A waveguide of width 3 with three bulges

x | 0 | 2 | 4 | 6 | 8 | 10 | 12 | 16
ceiling | 3 | 6 | 4 | 5 | 5 | 3 | 5 | 3
floor | 0 | 0 | 0 | 0 | 0 | 0 | 0 | 0

Two hard walls run straight between these heights, and level beyond them. Bound the eigenvalues λₙ of −∇² below the continuum.

Bounds are rounded outwards (lower ones down, upper ones up), and all levels with the potential V are rounded down. Gaps and percentages come from the printed numbers.

The continuum's edge is π²/9 = 1.096623. A cross-section of width w costs at least V = π²/w², so the lowest level of −f″ + Vf is a lower bound. Trial states f(x) times the local transverse ground state instead see W = V + (π²(a² + ab + b²)/3 + (a − b)²/4)/w², where a and b are the floor's and ceiling's slopes. So every level of −f″ + Wf is an upper bound (Born–Huang).

x | w | a, b | Ww²
0 to 2 | 3 to 6 | 0, 3/2 | 7π²/4 + 9/16 = 17.83
2 to 4 | 6 to 4 | 0, −1 | 4π²/3 + 1/4 = 13.41
4 to 6 | 4 to 5 | 0, 1/2 | 13π²/12 + 1/16 = 10.75
6 to 8 | 5 | 0, 0 | π² = 9.870
8 to 10 | 5 to 3 | 0, −1 | 4π²/3 + 1/4 = 13.41
10 to 12 | 3 to 5 | 0, 1 | 4π²/3 + 1/4 = 13.41
12 to 16 | 5 to 3 | 0, −1/2 | 13π²/12 + 1/16 = 10.75

At the energy edge − κ², the solution that decays on the left starts with f′/f = κ. By Sturm, a level lies lower exactly if f has a node or ends with f′/f < −κ. In unit steps, integrate with each step's least V at κ = 0.81, and with its largest W at κ = 0.65. The integration carries unrounded values.

to x | w there | least V | f′/f | largest W | f′/f
1 | 9/2 | 0.487 | 0.476 | 1.982 | 1.081
2 | 6 | 0.274 | 0.199 | 0.881 | 0.633
3 | 5 | 0.274 | 0.019 | 0.536 | 0.294
4 | 4 | 0.395 | −0.027 | 0.838 | 0.351
5 | 9/2 | 0.487 | 0.020 | 0.672 | 0.259
6 | 5 | 0.395 | −0.026 | 0.531 | 0.085
7 | 5 | 0.395 | −0.074 | 0.395 | −0.204
8 | 5 | 0.395 | −0.131 | 0.395 | −0.662
9 | 4 | 0.395 | −0.204 | 0.838 | −1.364
10 | 3 | 0.617 | −0.047 | 1.490 | node
11 | 4 | 0.617 | 0.125 | 1.490 | –
12 | 5 | 0.395 | 0.070 | 0.838 | –
13 | 9/2 | 0.395 | 0.022 | 0.531 | –
14 | 4 | 0.487 | 0.067 | 0.672 | –
15 | 7/2 | 0.617 | 0.219 | 0.878 | –
16 | 3 | 0.806 | 0.456 | 1.195 | –

The first ends above −0.81 with no node, so no level is below 0.4405. The second has a node, so λ₁ ≤ 0.6742. These and finer steps give these levels, where with V only the first is a bound:

step | levels with V | with W
1 | 0.4481, 0.5639, 0.6899, 0.9460 | 0.6632, 0.9090, 1.0277
1/4 | 0.4933, 0.6309, 0.7296, 1.0203 | 0.6107, 0.8130, 0.9076
1/32 | 0.5077, 0.6529, 0.7443, 1.0431 | 0.5963, 0.7882, 0.8799

Cutting off a lead 1.5 widths down with a Robin wall of coefficient κ leaves a tail that costs at least its threshold minus κ². So λₙ is at least the smaller of that and the cut region's n-th level, which finite elements bound by Lehmann–Goerisch. The same functions, with tails that decay at the rate κ, give upper bounds. Binding is the edge minus the upper bound.

n | κ | lower | upper | binding/edge | gap/binding
1 | 0.734 | 0.557698 | 0.557701 | 49.1% | 0.00056%
2 | 0.6027 | 0.733212 | 0.733224 | 33.1% | 0.0033%
3 | 0.5384 | 0.806633 | 0.806636 | 26.4% | 0.0010%

Neumann cuts at x = −1.5 and 17.5 leave level 4 at or above 1.097, so exactly three levels lie below the edge. Of the binding energies of the first three, in steps of 1/32, V gives 109%, 122% and 121%, and W gives 93%, 85% and 75%. The stepped V also has one spurious level.